At which order in the interaction does each density-matrix bound fail? Trans-hex-3-ene-1,5-diyne (C₆H₄), (6e, 6o)

The model geometry is planar C2h, with these bond lengths in Å: C1–C2, C5–C6 1.20; C2–C3, C4–C5 1.40; C3–C4 1.34; C1–H1, C6–H4 1.05; C3–H2, C4–H3 1.08. Angles: C2–C1–H1 180°, C1–C2–C3 180°, C4–C5–C6 180°, C5–C6–H4 180°, C2–C3–C4 123°, H2–C3–C4 121°. Dihedral: C2–C3–C4–C5 180°. H is the Coulomb Hamiltonian of 6 electrons in the 6 active orbitals of a ¹Ag CASSCF/cc-pVDZ solution, with 17 inner orbitals (9 ag, 8 bu) kept full. The orbitals listed are the canonical Hartree–Fock orbitals of this H. This finite model is defined by its integrals in double precision, and its lower bounds say nothing about the continuum.

Orbitals (C2h labels; main atomic weights):
1 (au): π(C–C); C3/C4 2p 52%, C2/C5 2p 33%
2 (bg): π(C1–C2, C5–C6); C2/C5 2p 52%, C1/C6 2p 43%
3 (au): mixed π; C1/C3/C4/C6 2p 84%, C2/C5 2p 15%
4 (bg): π*(C3–C4); C3/C4 2p 57%, C1/C6 2p 33%
5 (au): π*(C1–C2, C5–C6); C2/C5 2p 52%, C1/C6 2p 43%
6 (bg): π*(C–C); C2/C5 2p 39%, C3/C4 2p 38%

The determinant Φ with occupations |222000⟩ lies at −229.3985 hartree. E is H's lowest singlet eigenvalue, in millihartree (mEh) from there, and −E will be called the correlation energy. Now let F be Φ's Fock operator and H(λ) = F + λ(H − F), with integrals again in double precision. E(λ) is its lowest singlet eigenvalue minus ⟨Φ|H(λ)|Φ⟩. How do the lower bounds on E(λ)/λ² depend on λ?

Energy bounds are rounded outwards (lower ones down, upper ones up). The gaps and percentages that follow come from the printed numbers, and are rounded up where marked ≤.

⟨H⟩ is linear in the one- and two-electron density matrices (the moments), so its minimum under conditions that every state obeys is a lower bound, here certified in interval arithmetic. The minimizing moments are called the optimum. With annihilators a, occupations n = a†a and their total N, ⟨B†B⟩ ≥ 0 for any linear combination B of monomials aa (D), a†a† (Q) or a†a (G). For aaa (T1) or a†aa (T2), the three-electron terms cancel in ⟨B†B + BB†⟩ ≥ 0. The moments are spin-invariant, and obey the sum rules ⟨X(N − 6)⟩ = ⟨XS_z⟩ = 0 for X = 1 or a†a.

The orbital energies are −498, −428, −323, 119, 347, 433 mEh. As λ → 0, E/λ² tends to the MP2 energy. In it, moving electrons i,j → a,b gives −c(x² + y² − xy)/Δ, with the repulsion integrals x = (i,a|j,b) and y = (i,b|j,a), the rise Δ in orbital energies, and c = 1, 2 or 4 orderings of the indices. The largest terms are:
1,3 → 4,6: (1,4|3,6) = −53 and (1,6|3,4) = −34, so −4×(53² + 34² − 53×34)/1373 = −6.3
2,3 → 4,5: (2,4|3,5) = 45 and (2,5|3,4) = 20, so −4×(45² + 20² − 45×20)/1217 = −5.0
3,3 → 4,4: (3,4|3,4) = 64, so −64²/884 = −4.6
2,3 → 5,6: (2,5|3,6) = −40 and (2,6|3,5) = −33, so −4×(40² + 33² − 40×33)/1531 = −3.6
1,1 → 4,4: (1,4|1,4) = 64, so −64²/1234 = −3.3
1,2 → 5,6: (1,5|2,6) = −36 and (1,6|2,5) = −31, so −4×(36² + 31² − 36×31)/1706 = −2.7
1,2 → 4,5: (1,4|2,5) = 34 and (1,5|2,4) = 21, so −4×(34² + 21² − 34×21)/1392 = −2.5
From unrounded integrals, all terms add up to −41.98 (uncertified).

Bounds on E/λ², from above by the numerically exact full-CI state Ψ, with each gap as a share of that correlation energy. Pauli caps each spin orbital at one electron, and – was not solved. At λ = 2, the lowest state is no longer one that resembles Φ.
λ | weight of Φ | upper | D+Pauli | DQ | DG | DQG | DQG+T1 | DQG+T1+T2
1/32 | 0.99997 | −42.565 | −27565 (64660%) | −117.6 (176%) | −45.34 (6.5%) | −45.08 (5.9%) | −42.770 (0.48%) | –
1/16 | 0.99987 | −43.172 | −13995 (32317%) | −117.6 (172%) | −45.99 (6.5%) | −45.72 (5.9%) | −43.375 (0.47%) | –
1/8 | 0.9994 | −44.4398 | −7203 (16108%) | −117.8 (165%) | −47.34 (6.5%) | −47.07 (5.9%) | −44.643 (0.46%) | −44.4400 (≤ 0.00046%)
1/4 | 0.9974 | −47.2210 | −3798 (7943%) | −118.2 (150%) | −50.31 (6.5%) | −50.03 (5.9%) | −47.435 (0.45%) | −47.2217 (0.0015%)
1/2 | 0.9865 | −54.0146 | −2092 (3773%) | −119.2 (121%) | −57.60 (6.6%) | −57.24 (6.0%) | −54.298 (0.52%) | −54.0196 (0.0093%)
1 | 0.895 | −75.8408 | −1259 (1560%) | −341 (350%) | −80.91 (6.7%) | −80.06 (5.6%) | −76.397 (0.73%) | −75.8830 (0.056%)
2 | 0.007 | −196.8255 | −854 (334%) | −708 (260%) | −199.51 (1.4%) | −199.14 (1.2%) | −197.287 (0.23%) | −196.8754 (0.025%)
−1/2 | 0.9946 | −34.4182 | −2301 (6585%) | −134.9 (292%) | −36.76 (6.8%) | −36.45 (5.9%) | −34.706 (0.84%) | −34.4196 (0.0041%)
−1 | 0.984 | −29.2357 | −1369 (4583%) | −224.9 (669%) | −31.62 (8.2%) | −31.122 (6.5%) | −29.668 (1.5%) | −29.2439 (0.028%)
seconds at λ = 1 | – | – | 0.04 | 0.06 | 0.07 | 0.1 | 0.2 | 0.8

If a gap in E goes as λᵖ, then doubling λ multiplies the gap in E/λ² by 2ᵖ⁻².
conditions | λ | p
D+Pauli | 1/32 to 1/16 | 2 + log₂(13951.828/27522.435) = 1.0
DQ | 1/32 to 1/16 | 2 + log₂(74.428/75.035) = 2.0
DG | 1/32 to 1/16 | 2 + log₂(2.818/2.775) = 2.0
DQG | 1/32 to 1/16 | 2 + log₂(2.548/2.515) = 2.0
DQG+T1 | 1/32 to 1/16 | 2 + log₂(0.203/0.205) = 2.0
DQG+T1+T2 | 1/2 to 1 | 2 + log₂(0.0422/0.0050) = 5.1
To judge by these couplings: D+Pauli fails already at first order; DQ, DG, DQG and DQG+T1 get the second-order (MP2) term wrong; DQG+T1+T2 has an error that falls much faster than λ².

An eigenvalue is the least value of a condition's mean square over B with coefficients of norm 1. These are uncertified, like the moments below (– if above −10⁻⁵).
λ | 1/8 | 1/4 | 1/2 | 1 | 2 | −1/2 | −1
G at the DQ optimum | −0.0033 | −0.013 | −0.051 | −2.0 | −2.0 | −0.093 | −0.74
T1 at the DQG optimum | −0.00005 | −0.00023 | −0.0011 | −0.0076 | −0.087 | −0.00046 | −0.0014
T2 at the DQG optimum | −0.00010 | −0.00042 | −0.0020 | −0.012 | −0.14 | −0.00086 | −0.0022

At λ = 1/4, the DQ optimum violates G, for example on orbitals 1 [π(C–C)] and 3 [mixed π]. Take B₁ = a†₃↑a₁↓ and B₂ = a†₁↑a₃↓.
rounded mean of | Ψ | DQ
B₁†B₁ = n₁↓(1−n₃↑) = n₁↓ − n₁↓n₃↑ | 0.0009 | 0.0000
B₂†B₂ = (1−n₁↑)n₃↓ = n₃↓ − n₁↑n₃↓ | 0.0004 | 0.0000
B₁†B₂ = a†₁↓a₃↑a†₁↑a₃↓ = −a†₁↑a†₁↓a₃↓a₃↑ | −0.0004 | −0.0016
In the last column B₁ has a mean square of about zero, which by Cauchy–Schwarz leaves no room for such a cross term. For B = B₁ + B₂, ⟨B†B⟩ = 0.0000 + 0.0000 − 2×0.0016 = −0.0032, against 0.0005 in Ψ.

At λ = 1/4, the DQG optimum violates T1, for example on orbitals 1 [π(C–C)], 4 [π*(C3–C4)] and 6 [π*(C–C)]. Take B₁ = a₆↑a₄↑a₁↓ and B₂ = a₆↓a₄↑a₁↑ (braces are anticommutators).
rounded mean of | Ψ | DQG
{B₁†, B₁} = n₁↓n₄↑n₆↑ + (1−n₁↓)(1−n₄↑)(1−n₆↑) = 1 − n₁↓ − n₄↑ − n₆↑ + n₁↓n₄↑ + n₁↓n₆↑ + n₄↑n₆↑ | 0.00016 | 0.00008
{B₂†, B₂} = n₁↑n₄↑n₆↓ + (1−n₁↑)(1−n₄↑)(1−n₆↓) | 0.00025 | 0.00006
{B₁†, B₂} = [n₄↑ + (1−n₄↑)]a†₁↓a†₆↑a₆↓a₁↑ = a†₁↓a†₆↑a₆↓a₁↑ | 0.00006 | 0.00011
In the last column the cross term's size exceeds the Cauchy–Schwarz limit √(0.00008×0.00006) = 0.00007. For B = B₁ − B₂, ⟨B†B + BB†⟩ = 0.00008 + 0.00006 − 2×0.00011 = −0.00008, against 0.00029 in Ψ.

At λ = 1/4, the DQG optimum violates T2, for example on orbitals 1 [π(C–C)], 3 [mixed π], 5 [π*(C1–C2, C5–C6)] and 6 [π*(C–C)]. Take B₁ = a†₅↓a₅↑a₃↑, B₂ = a†₆↓a₆↑a₃↑ and B₃ = a†₁↓a₃↑a₁↑.
rounded mean of | Ψ | DQG
{B₁†, B₁} = n₃↑n₅↑(1−n₅↓) + (1−n₃↑)(1−n₅↑)n₅↓ = n₅↓ + n₃↑n₅↑ − n₃↑n₅↓ − n₅↑n₅↓ | 0.00029 | 0.00020
{B₂†, B₂} = n₃↑n₆↑(1−n₆↓) + (1−n₃↑)(1−n₆↑)n₆↓ | 0.00028 | 0.00012
{B₃†, B₃} = n₁↑(1−n₁↓)n₃↑ + (1−n₁↑)n₁↓(1−n₃↑) | 0.00016 | 0.00007
{B₁†, B₂} = [n₃↑ + (1−n₃↑)]a†₅↑a†₆↓a₆↑a₅↓ = a†₅↑a†₆↓a₆↑a₅↓ | −0.00015 | −0.00015
{B₁†, B₃} = −[n₃↑ + (1−n₃↑)]a†₁↓a†₅↑a₅↓a₁↑ = −a†₁↓a†₅↑a₅↓a₁↑ | −0.00001 | −0.00004
{B₂†, B₃} = −[n₃↑ + (1−n₃↑)]a†₁↓a†₆↑a₆↓a₁↑ = −a†₁↓a†₆↑a₆↓a₁↑ | −0.00006 | −0.00011
For B = B₁ + B₂ + B₃, the last column gives ⟨B†B + BB†⟩ = 0.00020 + 0.00012 + 0.00007 − 2×0.00015 − 2×0.00004 − 2×0.00011 = −0.00021, against 0.00029 in Ψ.

At λ = 2, the DQ optimum violates G, for example on orbitals 3 [mixed π] and 4 [π*(C3–C4)]. Take B₁ = a†₃↑a₄↑ and B₂ = a†₄↓a₃↓.
rounded mean of | Ψ | DQ
B₁†B₁ = (1−n₃↑)n₄↑ = n₄↑ − n₃↑n₄↑ | 0.424 | −0.069
B₂†B₂ = n₃↓(1−n₄↓) = n₃↓ − n₃↓n₄↓ | 0.174 | −0.069
B₁†B₂ = a†₄↑a₃↑a†₄↓a₃↓ = a†₄↑a†₄↓a₃↓a₃↑ | −0.063 | −0.970
The last column's −0.069 for B₁ is already impossible, and the cross term makes it worse. For B = B₁ + B₂, ⟨B†B⟩ = −0.069 − 0.069 − 2×0.970 = −2.078, against 0.472 in Ψ.

At λ = −1, the DG optimum violates Q, for example on orbitals 1 [π(C–C)], 2 [π(C1–C2, C5–C6)], 5 [π*(C1–C2, C5–C6)] and 6 [π*(C–C)]. Take B₁ = a†₅↑a†₆↓, B₂ = a†₅↓a†₆↑, B₃ = a†₁↑a†₂↓ and B₄ = a†₁↓a†₂↑.
rounded mean of | Ψ | DG
B₁†B₁ = (1−n₅↑)(1−n₆↓) = 1 − n₅↑ − n₆↓ + n₅↑n₆↓ | 0.9930 | 0.9934
B₂†B₂ = (1−n₅↓)(1−n₆↑) = 1 − n₅↓ − n₆↑ + n₅↓n₆↑ | 0.9930 | 0.9934
B₃†B₃ = (1−n₁↑)(1−n₂↓) = 1 − n₁↑ − n₂↓ + n₁↑n₂↓ | 0.0008 | 0.0013
B₄†B₄ = (1−n₁↓)(1−n₂↑) = 1 − n₁↓ − n₂↑ + n₁↓n₂↑ | 0.0008 | 0.0013
B₁†B₂ = a₆↓a₅↑a†₅↓a†₆↑ = a†₅↓a†₆↑a₆↓a₅↑ | −0.0009 | −0.0009
B₁†B₃ = a₆↓a₅↑a†₁↑a†₂↓ = a†₁↑a†₂↓a₆↓a₅↑ | −0.0144 | −0.0224
B₁†B₄ = a₆↓a₅↑a†₁↓a†₂↑ = a†₁↓a†₂↑a₆↓a₅↑ | 0.0123 | 0.0222
B₂†B₃ = a₆↑a₅↓a†₁↑a†₂↓ = a†₁↑a†₂↓a₆↑a₅↓ | 0.0123 | 0.0222
B₂†B₄ = a₆↑a₅↓a†₁↓a†₂↑ = a†₁↓a†₂↑a₆↑a₅↓ | −0.0144 | −0.0224
B₃†B₄ = a₂↓a₁↑a†₁↓a†₂↑ = a†₁↓a†₂↑a₂↓a₁↑ | −0.0007 | 0.0001
For B = B₁ − B₂ + 17B₃ − 17B₄, the last column gives ⟨B†B⟩ = 0.9934 + 0.9934 + 289×0.0013 + 289×0.0013 + 2×0.0009 − 34×0.0224 − 34×0.0222 − 34×0.0222 − 34×0.0224 − 578×0.0001 = −0.3506, against 1.0392 in Ψ.

The DQ gap is 52 times the DG gap with repulsion (λ = 1), and 82 times it with attraction (λ = −1).